Young-diagram inequalities for the SU(3) chain of linked pentagons

For each n ∈ ℤ, the sites aₙ, bₙ, cₙ, dₙ and fₙ have three states (colours), P swaps two sites, and

H = Σₙ [P(aₙ, bₙ) + P(bₙ, dₙ) + P(dₙ, fₙ) + P(aₙ, cₙ) + P(cₙ, fₙ) + P(fₙ, aₙ₊₁)].

Bound the ground-state energy per cell, e, in exact rationals.

Bounds and percentage ranges are rounded outwards (lower ends down, upper ends up), but values after ≈ are rounded to the nearest. The gap and percentages come from the printed bounds.

Averaged over n, let x = ⟨P(aₙ, bₙ) + P(dₙ, fₙ)⟩/2, y = ⟨P(bₙ, dₙ)⟩, z = ⟨P(aₙ, cₙ) + P(cₙ, fₙ)⟩/2 and u = ⟨P(fₙ, aₙ₊₁)⟩, so that e = 2x + y + 2z + u. A block here is two groups of sites, with one coupling inside each and one between them. The sum P(A) of all swaps in a group equals Σ(column − row) over the boxes of its Young diagram, which has at most three rows and is written by row lengths. The swaps across are P(A; B) = P(A ∪ B) − P(A) − P(B), and α⊗β → γ gives the diagrams of A, B and A ∪ B. A block's lowest level, averaged over its images under the lattice's symmetries, is a linear inequality on the means, and a linear program combines these.

Single bonds give x ≥ −1, y ≥ −1, z ≥ −1 and u ≥ −1, so e ≥ −2 − 1 − 2 − 1 = −6. Such blocks of three gain nothing in x, y, z and u alone.

Blocks of four sites:
- P(c₁, d₁, a₂; f₁) is least for [21]⊗[1] → [211], at −2 − 0 = −2, so x + z + u ≥ −2 (the last optimum had −3).
Then e = x + (x + z + u) + y + z ≥ −1 − 2 − 1 − 1 = −5. An optimal point is x = −1, y = −1, z = −1, u = 0. Such blocks of five or six gain nothing in x, y, z and u alone.

Bring in the uncoupled p = ⟨P(bₙ, cₙ) + P(cₙ, dₙ)⟩/2, which must cancel in the end:
- P(a₁, d₁; b₁, c₁) is least for [11]⊗[2] → [211], at −2 + 1 − 1 = −2, tied with [2]⊗[11] → [211] and [2]⊗[2] → [22], so x + y + z + p ≥ −2.
- 2P(b₁, c₁; a₁) − P(b₁, c₁) is least for [11]⊗[1] → [111], at 2(−3 + 1) − (−1) = −3, tied with [2]⊗[1] → [21], so 2x + 2z − p ≥ −3.
Then e = (1/3)(x + y + z + p) + (x + z + u) + (1/3)(2x + 2z − p) + (2/3)y ≥ −2/3 − 2 − 1 − 2/3 = −13/3 ≈ −4.3333. An optimal point is x = −1, y = −1, z = −1/3, u = −2/3, p = 1/3.

Bring in the uncoupled q = ⟨P(aₙ, dₙ) + P(bₙ, fₙ)⟩/2 and r = ⟨P(aₙ, fₙ)⟩, which must cancel in the end:
- 3P(b₁, c₁, d₁; a₁, f₁) + P(b₁, c₁, d₁) + 3P(a₁, f₁) is least for [21]⊗[11] → [221], at 3(−2 − 0 + 1) + 0 + 3×(−1) = −6, tied with [21]⊗[2] → [221] and [3]⊗[11] → [311], so 6x + y + 6z + 2p + 6q + 3r ≥ −6.
- 2P(a₁, d₁; b₁) − P(a₁, d₁) is least for [11]⊗[1] → [111], at 2(−3 + 1) − (−1) = −3, tied with [2]⊗[1] → [21], so 2x + 2y − q ≥ −3.
- −2P(b₁, d₁; c₁) + P(b₁, d₁) is least for [11]⊗[1] → [21], at −2(0 + 1) + (−1) = −3, tied with [2]⊗[1] → [3], so y − 4p ≥ −3.
- 2P(a₁, f₁; c₁) − P(a₁, f₁) is least for [11]⊗[1] → [111], at 2(−3 + 1) − (−1) = −3, tied with [2]⊗[1] → [21], so 4z − r ≥ −3.
Then e = (1/18)(6x + y + 6z + 2p + 6q + 3r) + (1/3)(2x + 2y − q) + (x + z + u) + (1/4)y + (1/36)(y − 4p) + (1/6)(4z − r) ≥ −1/3 − 1 − 2 − 1/4 − 1/12 − 1/2 = −25/6 ≈ −4.1667. An optimal point is x = −5/12, y = −1, z = −3/4, u = −5/6, p = 1/2, q = 1/6, r = 0.

All two-group blocks of up to six among seven consecutive sites (ordered a₁, b₁, c₁, d₁, f₁, a₂, …), with 18 unknowns, give e ≥ −247/62 ≈ −3.9839 from 9 inequalities, a separate certificate that is not printed. The uncoupled p, q and r were picked with hindsight, by trying subsets of the means in this program's certificate.

From above, take products of antisymmetrized blocks. A swap is −1 inside one, and between blocks its mean is the chance of equal colours. Periods of 1 and 2 cells were searched.
- Single sites, repeated every cell: give colour 1 to a₁, d₁, colour 2 to b₁, c₁ and colour 3 to f₁. Then x = 0, y = 0, z = 0 and u = 0, so e ≤ 0.
- Pairs, repeated every two cells: antisymmetrize a₁c₁ in colours {1, 2}, b₁d₁ in colours {1, 3}, f₁a₂ in colours {2, 3}, b₂d₂ in colours {1, 2} and c₂f₂ in colours {1, 3}. Then x = 1/4, y = −1, z = (−2×1 + 2×1/4)/4 = −3/8 and u = (−1 + 1/4)/2 = −3/8, so e ≤ −13/8 = −1.625.
- Up to three sites, repeated every two cells: antisymmetrize a₁b₁c₁ in a singlet, d₁f₁ in colours {1, 2}, a₂b₂ in colours {1, 3} and c₂d₂f₂ in a singlet. Then x = −1, y = 1/3, z = (−2×1 + 2×1/3)/4 = −1/3 and u = (1/4 + 1/3)/2 = 7/24, so e ≤ −49/24 ≈ −2.0417.

Numerically, weighted clusters of 9 sites certify e ≥ −3.587 (0.3 s for the best cluster tried), and a matrix-product state of bond dimension 32 certifies e ≤ −3.411 (3 s). The gap between the rational bounds −247/62 (from all two-group blocks) and −49/24 is 1.94, about 36% of the best upper bound's depth below the infinite-temperature energy of 2. By the numerical bounds, the rational lower bound's own error is 20 to 30% of that gap.

The matrix-product state has x = −0.5721, y = −0.7839, z = −0.5203, u = −0.4425, p = 0.3575, q = 0.0716 and r = 0.5059 (uncertified). Its excess over −25/6 is the sum of each inequality's slack times its multiplier:

inequality | slack | multiplier | product
6x + y + 6z + 2p + 6q + 3r ≥ −6 | 1.3240 | 1/18 | 0.0736
2x + 2y − q ≥ −3 | 0.2164 | 1/3 | 0.0721
x + z + u ≥ −2 | 0.4651 | 1 | 0.4651
y ≥ −1 | 0.2161 | 1/4 | 0.0540
y − 4p ≥ −3 | 0.7861 | 1/36 | 0.0218
4z − r ≥ −3 | 0.4129 | 1/6 | 0.0688

These products, from the rounded means, add up to 0.7554.

With coupling J on the u bonds, e = 2x + y + 2z + Ju. Leaving out the uncoupled pairs, the inequalities above give:

J | optimal x, y, z, u | e ≥
0 to 2 | −1, −1, −1, 0 | −5
2 to 4 | −1, −1, 0, −1 | −3 − J